Heat-bath dynamics of the 3-state Potts chain

Each site of an infinite chain has one of the colours a, b, c. A configuration's weight has a factor 2 for each pair of equal neighbours and 2 for each a. At rate 1 each site is redrawn given all the others. Bound the generator's gap Δ in equilibrium.

All bounds are rounded outwards (lower ones down, upper ones up). The percentage width comes from the printed bounds, as does the percentage after “at least”, which is rounded down.

Minus the generator is H = Σhᵢ, with projectors hᵢ = 1 − (conditional average over site i). In each context, with a dot for that site, the odds of a:b:c are
8:1:1 in a·a
4:2:1 in a·b b·a
4:1:2 in a·c c·a
2:4:1 in b·b
1:1:1 in b·c c·b
2:1:4 in c·c

Path coupling gives Δ ≥ κ if a one-site difference between two copies always heals faster, by κ, than it spreads. The difference heals at rate 1, and spreads at the total variation by which it shifts a neighbour's law. When the site beyond is a, b, c, that is:
difference | either side | worst total
a/b | 8/35, 2/7, 5/21 | 4/7
a/c | 8/35, 5/21, 2/7 | 4/7
b/c | 1/7, 5/21, 5/21 | 10/21
So κ = 1 − 4/7 = 3/7.

On 2 free sites (in parentheses) between fixed ones, the slowest blocks of H are
b(aa,ab,ac,ba,bb,bc,ca,cb,cc)b (and 1 more with this spectrum): [[18,−6,−3,−6,0,0,−3,0,0], [−12,30,−3,0,−12,0,0,−3,0], [−12,−6,32,0,0,−7,0,0,−7], [−12,0,0,30,−12,−3,−3,0,0], [0,−6,0,−6,18,−3,0,−3,0], [0,0,−7,−6,−12,32,0,0,−7], [−12,0,0,−6,0,0,32,−7,−7], [0,−6,0,0,−12,0,−7,32,−7], [0,0,−7,0,0,−7,−7,−7,28]]/21, eigenvalues 0, 5/7, 17/21, 25/21, 9/7, …
b(aa,ab,ac,ba,bb,bc,ca,cb,cc)c (and 1 more with this spectrum): [[18,−3,−6,−6,0,0,−3,0,0], [−12,33,−6,0,−12,0,0,−3,0], [−12,−3,29,0,0,−7,0,0,−7], [−12,0,0,29,−7,−7,−3,0,0], [0,−6,0,−7,23,−7,0,−3,0], [0,0,−7,−7,−7,28,0,0,−7], [−12,0,0,−6,0,0,33,−3,−12], [0,−6,0,0,−12,0,−6,36,−12], [0,0,−7,0,0,−7,−6,−3,23]]/21, characteristic polynomial x(x − 2)⁴(147x² − 287x + 132)(147x² − 301x + 146), eigenvalues 0, (41 − √97)/42, (43 − √97)/42, (41 + √97)/42, (43 + √97)/42, …

A short certificate, checked exactly, is M = {h₁,h₂} + ΣᵢΣ_P aᵢ(P) Pᵢ ≥ 0, where h = ΣP, with one projector P for each context:
context | a₁, a₂ | 1 − Σa
a·a, b·c, c·c | 0.25, 0.27 | 0.48
a·b, a·c, b·b, c·b | 0.2, 0.32 | 0.48
b·a, c·a | 0.35, 0.17 | 0.48
The anticommutators have total weight 1 at distance 1, as in H², and farther terms commute and have products ≥ 0. So the translates of M add up to at most H² − 0.48H, and Δ ≥ 0.48.

The transfer matrix on a, b, c is [[4,1,1], [2,2,1], [2,1,2]]. From (x − 1)(x² − 7x + 8) = 0 its top eigenvalue is (7 + √17)/2, with left vector (1, 0.3904, 0.3904) and right (1, 0.7808, 0.7808). Unrounded, these give P(aa) = 0.447, P(ab) = 0.0872, P(ac) = 0.0872, P(ba) = 0.0872, P(bb) = 0.0681, P(bc) = 0.0340, P(ca) = 0.0872, P(cb) = 0.0340, P(cc) = 0.0681.

Upper bounds. A test function Σₓe^(ikx)uₓ gives Δ ≤ f/S, its Dirichlet form over its variance, per site. Below, [w] is 1 where the string w occurs and 0 elsewhere. For u = [a] at k = 0, f sums probability × rate × |change|² over one direction of each move that contributes: a(b→a)a 0.04017 × 4/5 × 1; a(b→a)b 0.03136 × 4/7 × 1; a(b→a)c 0.01568 × 4/7 × 1; a(c→a)a 0.04017 × 4/5 × 1; a(c→a)b 0.01568 × 4/7 × 1; a(c→a)c 0.03136 × 4/7 × 1; b(b→a)a 0.03136 × 4/7 × 1; b(b→a)b 0.02449 × 2/7 × 1; b(b→a)c 0.01224 × 1/3 × 1; b(c→a)a 0.01568 × 4/7 × 1; b(c→a)b 0.006122 × 2/7 × 1; b(c→a)c 0.01224 × 1/3 × 1; c(b→a)a 0.01568 × 4/7 × 1; c(b→a)b 0.01224 × 1/3 × 1; c(b→a)c 0.006122 × 2/7 × 1; c(c→a)a 0.03136 × 4/7 × 1; c(c→a)b 0.01224 × 1/3 × 1; c(c→a)c 0.02449 × 2/7 × 1. S is the Fourier sum of the covariances at all distances, and both come from unrounded values. The best few distinct bounds from each length of string, with k the best multiple of π/2 or π/3 for each u:
u | mean | covariance at distance 0, 1, … | k | S | f | Δ ≤
[a] | 0.621 | 0.235, 0.0609, 0.0157 | 0 | 0.3995 | 0.2056 | 0.515
[b] | 0.189 | 0.154, 0.0322, 0.00700 | 0 | 0.2361 | 0.1399 | 0.593
[a] − [b] | 0.432 | 0.624, 0.154, 0.0385 | 0 | 1.035 | 0.5512 | 0.533
[b] − [c] | 0 | 0.379, 0.0681, 0.0122 | 0 | 0.545 | 0.354 | 0.650
[aa] | 0.447 | 0.247, 0.122, 0.0315 | 0 | 0.576 | 0.365 | 0.634
[bb] | 0.0681 | 0.0635, 0.0199, 0.00417 | 0 | 0.1138 | 0.1031 | 0.906
[aaa] | 0.321 | 0.218, 0.128, 0.0630 | 0 | 0.6437 | 0.4855 | 0.755
[bbb] | 0.0245 | 0.0239, 0.00821, 0.00257 | 0 | 0.0468 | 0.0578 | 1.24
Optimizing u on 2, 3, 4, 5 sites (6, 18, 54, 162 parameters, 0.2 s) gives Δ ≤ 0.51469, 0.51432, 0.51429, 0.51428 at k = 0.

Lower bounds. Let εₘ be the least nonzero level of m consecutive terms with the worst fixed boundary. Terms more than 1 apart commute, so their products are ≥ 0, and ‖h‖ ≤ 1. Squaring the block and adding its translates, as Knabe did, then gives Δ ≥ (mεₘ − 1)/(m − 1). Gosset and Mozgunov's weights j(m + 1 − j) on the terms give (35/32)(ε₅ − 1/7) at m = 5. More flexibly, a semidefinite program makes Σᵢⱼhᵢhⱼ/(m − |i − j|) − γΣhᵢ/m + Y⊗1 − 1⊗Y ≥ 0 on the block, where Y acts on the excited states of m − 1 terms, within each class of strings that they connect. Over all translates Y cancels and only distant products are missing, so H² ≥ γH and Δ ≥ γ.
m | largest matrix | εₘ ≥ | that boundary | Knabe | Gosset–Mozgunov | unknowns in Y | γ | seconds
2 | 9 | 5/7 | b…b | 3/7 | 3/7 | 27 | 0.502 | 0.05
3 | 27 | 0.6273 | b…b | 0.440 | 0.454 | 324 | 0.5118 | 0.1
4 | 81 | 0.5888 | b…b | 0.451 | 0.462 | 3159 | 0.51387 | 8
5 | 243 | 0.5673 | b…b | 0.459 | 0.464 | – | not run | 0.3

What mattered at m = 3. Each version of that inequality is limited by a worst block state (uncertified), whose products at distance 0, 1, … add up to about the best γ, in units of its energy. With Y = 0 it has 25, 50, 25% of its energy on successive terms (averaged over degenerate states), whereas Y forces equal shares.
version | % of its energy in the leading contexts | products by distance | γ
Y = 0 | a·b: 13, a·c: 13, b·a: 13, c·a: 13, the rest: 47 (100% in all before rounding) | 1.000, −0.559, 0.001 | 0.441
no products beyond distance 1 | a·a: 27, a·b: 12, a·c: 12, b·a: 12, the rest: 37 | 1.000, −0.497 | 0.503
full | a·a: 31.0, a·b: 12.3, a·c: 12.3, b·a: 12.3, the rest: 32.1 | 1.000, −0.490, 0.001 | 0.5118

So 0.51387 ≤ Δ ≤ 0.51428, a width of 0.080% of the upper bound. The level ε₅ exceeds Δ by at least 10%.